Is there a gap in a weighted Fredkin chain?

Each site of an infinite chain has the states |u⟩, |d⟩, and H = Σhᵢ, where hᵢ acts on 3 consecutive sites as P₁ + 2P₂ + P₃, with orthogonal projectors on
P₁: |udu⟩ − 3|uud⟩
P₂: 2|dud⟩ − 3|udd⟩
P₃: the span of |duu⟩, |ddu⟩
Bound Δ, the infimum of the positive spectrum over all finite defects and domain walls between zero-energy states.

All bounds are rounded outwards (lower ones down, upper ones up). The percentage width comes from the printed bounds, as does the percentage after “at least”, which is rounded down.

The moves conserve the count N(d). Up to period 3, the repeating patterns on which no term acts are u and d.

Upper bounds. H maps a finite defect in such patterns only to other shapes and positions of it, and any positive level among these is at least Δ (z is the Bloch phase per step, tried at ±1). A search of hundreds of defects for low levels gave these examples:
- …uuu d uuu… only hops, in steps of 1. On it 10H = 20 − 3z − 3z⁻¹. At z = 1 this is 7/5.
- …ddd u ddd… only hops, in steps of 1. On it 13H = 39 − 12z − 12z⁻¹. At z = 1 this is 15/13.

On 4 sites, h₁+h₂ splits the strings on which it acts into connected classes:
uuud uudu uduu: [[9,−3,0], [−3,10,−3], [0,−3,11]]/10, characteristic polynomial (x − 1)(100x² − 200x + 81), eigenvalues (10 − √19)/10, 1, (10 + √19)/10
uudd udud: [[297,−159], [−159,93]]/130, characteristic polynomial 65x² − 195x + 9, eigenvalues 0.0469, 2.95
uddu duud dudu: [[310,0,−120], [0,247,−39], [−120,−39,93]]/130, characteristic polynomial 130x³ − 650x² + 865x − 183, eigenvalues 0.260, 1.93, 2.81
uddd dudd ddud: [[18,−12,0], [−12,26,−12], [0,−12,21]]/13, characteristic polynomial 169x³ − 845x² + 1104x − 324, eigenvalues 0.414, 1.50, 3.08
duuu (and 1 more with this spectrum): 1
dduu: 2

On 5 sites, h₁+h₂+h₃ has these lowest classes:
uuuud uuudu uuduu uduuu: [[9,−3,0,0], [−3,10,−3,0], [0,−3,20,−3], [0,0,−3,11]]/10, characteristic polynomial (x − 1)(50x³ − 200x² + 236x − 81), eigenvalues 0.612, 1, 1.22, 2.17
uuudd uudud uuddu uduud ududu: [[297,−159,0,0,0], [−159,210,0,−39,0], [0,0,427,0,−159], [0,−39,0,260,−39], [0,0,−159,−39,106]]/130, eigenvalues 0.264, 0.646, 2.05, 3.25, …
uuddd ududd uddud duudd dudud: [[297,−159,0,0,0], [−159,273,−120,0,0], [0,−120,390,0,−120], [0,0,0,427,−159], [0,0,−120,−159,173]]/130, eigenvalues 0.345, 0.895, 2.80, 3.72, …
udddu duddu dduud ddudu: [[310,−120,0,0], [−120,390,0,−120], [0,0,377,−39], [0,−120,−39,223]]/130, characteristic polynomial 1690x⁴ − 16900x³ + 59465x² − 85994x + 42063, eigenvalues 1.03, 2.07, 2.95, 3.94
udddd duddd ddudd dddud: [[18,−12,0,0], [−12,26,−12,0], [0,−12,39,−12], [0,0,−12,21]]/13, characteristic polynomial 169x⁴ − 1352x³ + 3495x² − 3348x + 972, eigenvalues 0.518, 1.20, 2.37, 3.91
duuuu (and 1 more with this spectrum): 1

A short certificate, checked exactly, is M = 0.33{h₁,h₂} + 0.25{h₂,h₃} + 0.42{h₃,h₄} + 0.55{h₁,h₃} + 0.45{h₂,h₄} + {h₁,h₄} + ΣᵢΣ_P aᵢ(P) g(P) Pᵢ ≥ 0, where h = Σg(P) P:
projector | g | a₁, a₂, a₃, a₄ | g − Σa
P₁ | 1 | 0.18, 0.1, 0.2, 0.11 | 0.41
P₂ | 2 | 0.25, 0.55, 0.5, 0.29 | 0.41
P₃ | 1 | 0.01, 0.35, 0.2, 0.03 | 0.41
The anticommutators have total weight 1 at each distance up to 3, as in H², and farther terms commute and have products ≥ 0. So the translates of M add up to at most H² − 0.41H, and Δ ≥ 0.41.

Lower bounds. Let εₘ be the least nonzero level of m consecutive terms with open ends. Terms more than 2 apart commute, so their products are ≥ 0, and ‖h‖ ≤ 2. Squaring the block and adding its translates, as Knabe did, then gives Δ ≥ (mεₘ − 2² × 2)/(m − 2), which no length below makes positive. More flexibly, a semidefinite program makes Σᵢⱼhᵢhⱼ/(m − |i − j|) − γΣhᵢ/m + Y⊗1 − 1⊗Y ≥ 0 on the block, where Y acts on the excited states of m − 1 terms, within each class of strings that they connect. Over all translates Y cancels and only distant products are missing, so H² ≥ γH and Δ ≥ γ.
m | largest matrix | εₘ ≥ | in the class of | unknowns in Y | γ | seconds
3 | 5 | 0.2635 | uuudd | 24 | 0.323 | 0.04
4 | 9 | 0.3816 | uuuddd | 74 | 0.975 | 0.06
5 | 14 | 0.5520 | udddddd | 230 | 1.093 | 0.1
6 | 28 | 0.5534 | uddddddd | 762 | 1.15384 | 0.2
7 | 48 | 0.5537 | udddddddd | – | not run | 0.03
8 | 90 | 0.5537 | uddddddddd | – | not run | 0.06
9 | 165 | 0.5537 | udddddddddd | – | not run | 0.1

What mattered at m = 6. Each version of that inequality is limited by a worst block state (uncertified), whose products at distance 0, 1, … add up to about the best γ, in units of its energy. With Y = 0 it has 36, 55, 8, 1, <1, ≈0% of its energy on successive terms, whereas Y forces equal shares.
version | % of its energy in the leading parts of h | products by distance | γ
Y = 0 | P₂: 88, P₃: 12 | 1.876, −1.871, 0.382, ≈0, ≈0, ≈0 | 0.387
no products beyond distance 2 | P₃: 64, P₂: 36, the rest: <1 | 1.358, −0.572, −0.437 | 0.348
full | P₃: 87, P₂: 13 | 1.133, −0.780, 0.800, ≈0, ≈0, ≈0 | 1.15384

So 1.15384 ≤ Δ ≤ 15/13, a width of under 0.001% of the upper bound. The level ε₉ ≤ 0.5538, with 35, 52, 11, 2, <1, <1, ≈0, ≈0, ≈0% of its energy on successive terms, lies at least 52% below Δ: the ends put it inside the bulk gap.